Four strictly correlated electrons in a row of two Gaussian dots

On a continuous line, the density ρ is a sum of normalized peaks, with weights 2.75 for exp(−x²) and 1.25 for exp(−(x − 2)²). Pairs at distance d repel with w = 1/d. V is the least mean repulsion of any plan, a joint distribution of the four positions with density ρ.

Bounds on the repulsion are rounded outwards (lower ones down, upper ones up), but the terms of a sum to the nearest. Gaps come from the printed numbers.

Let N(x) be the mean number to the left of x. For falling, convex w, Seidl's plan is optimal (Colombo, De Pascale and Di Marino): draw t uniformly from (0, 1), and put the electrons where N(x) = t, t + 1, t + 2 and t + 3. It keeps the count in every interval as steady as whole numbers allow. Here the electrons' territories meet at x = −0.25, 0.42 and 1.50.

To bound its energy, cut t into K equal slices. Since w is convex, a pair's mean repulsion in a slice is at least w at its mean distance (Jensen), and at most the chord of w there, drawn across all distances that the positions' ranges allow (w at the least, if they are unbounded). For K = 5, with the chords from unrounded positions:
t | ranges of the positions | mean positions | repulsion ≥ | ≤
0 to 0.2 | −∞ to −1.03, −0.25 to −0.11, 0.42 to 0.57, 1.50 to 1.77 | −1.344, −0.180, 0.492, 1.635 | 0.859 + 0.545 + 0.336 + 1.488 + 0.551 + 0.875 ≥ 4.65 | 5.40
0.2 to 0.4 | −1.03 to −0.75, −0.11 to 0.01, 0.57 to 0.75, 1.77 to 2.04 | −0.876, −0.050, 0.657, 1.907 | 1.211 + 0.652 + 0.359 + 1.414 + 0.511 + 0.800 ≥ 4.94 | 5.15
0.4 to 0.6 | −0.75 to −0.55, 0.01 to 0.14, 0.75 to 0.96, 2.04 to 2.33 | −0.645, 0.078, 0.852, 2.185 | 1.383 + 0.668 + 0.353 + 1.292 + 0.475 + 0.750 ≥ 4.92 | 5.11
0.6 to 0.8 | −0.55 to −0.39, 0.14 to 0.27, 0.96 to 1.22, 2.33 to 2.70 | −0.468, 0.208, 1.086, 2.506 | 1.479 + 0.644 + 0.336 + 1.139 + 0.435 + 0.704 ≥ 4.73 | 4.93
0.8 to 1 | −0.39 to −0.25, 0.27 to 0.42, 1.22 to 1.50, 2.70 to ∞ | −0.317, 0.344, 1.355, 3.075 | 1.513 + 0.598 + 0.295 + 0.989 + 0.366 + 0.581 ≥ 4.34 | 4.83

Averaging over the slices, with the last upper bound standing for V in gap/V:
K | V ≥ | V ≤ | gap/V | time
1 | 4.60 | no bound | – | 0.01 s
2 | 4.68 | 7.12 | 52% | 0.01 s
5 | 4.716 | 5.084 | 7.8% | 0.02 s
20 | 4.731 | 4.764 | 0.70% | 0.07 s
100 | 4.73335 | 4.73599 | 0.056% | 0.3 s
500 | 4.733502 | 4.733802 | 0.0063% | 2 s

The dual certificate is the Kantorovich potential u, whose slope at x is the leftward force from the other electrons when one is at x. With u(−∞) = 0, uncertified and from unrounded positions:
x | ρ | N(x) | the others | u′ | u
−1.5 | 0.16 | 0.047 | −0.2, 0.5, 1.6 | 0.98 | 1.65
−1 | 0.57 | 0.216 | −0.1, 0.6, 1.8 | 1.77 | 2.31
−0.5 | 1.2 | 0.660 | 0.2, 1.0, 2.4 | 2.70 | 3.45
0 | 1.6 | 1.378 | −0.8, 0.7, 2.0 | 0.46 | 4.46
0.5 | 1.3 | 2.112 | −1.2, −0.2, 1.7 | −1.79 | 4.07
1 | 0.83 | 2.632 | −0.5, 0.2, 2.4 | −1.34 | 3.24
1.5 | 0.71 | 3.003 | −2.2, −0.2, 0.4 | −1.26 | 2.70
2 | 0.73 | 3.369 | −0.8, 0.0, 0.7 | −0.99 | 2.14
2.5 | 0.55 | 3.700 | −0.5, 0.2, 1.1 | −0.80 | 1.69
3 | 0.26 | 3.902 | −0.3, 0.3, 1.4 | −0.60 | 1.34
3.5 | 0.074 | 3.979 | −0.3, 0.4, 1.5 | −0.42 | 1.09

Moving the peaks, with their shapes fixed (K = 200):
centres | V ≥ | V ≤
0, 1 | 6.4674 | 6.4688
0, 1.5 | 5.4778 | 5.4791
0, 3 | 3.95883 | 3.95974
0, 4 | 3.62485 | 3.62575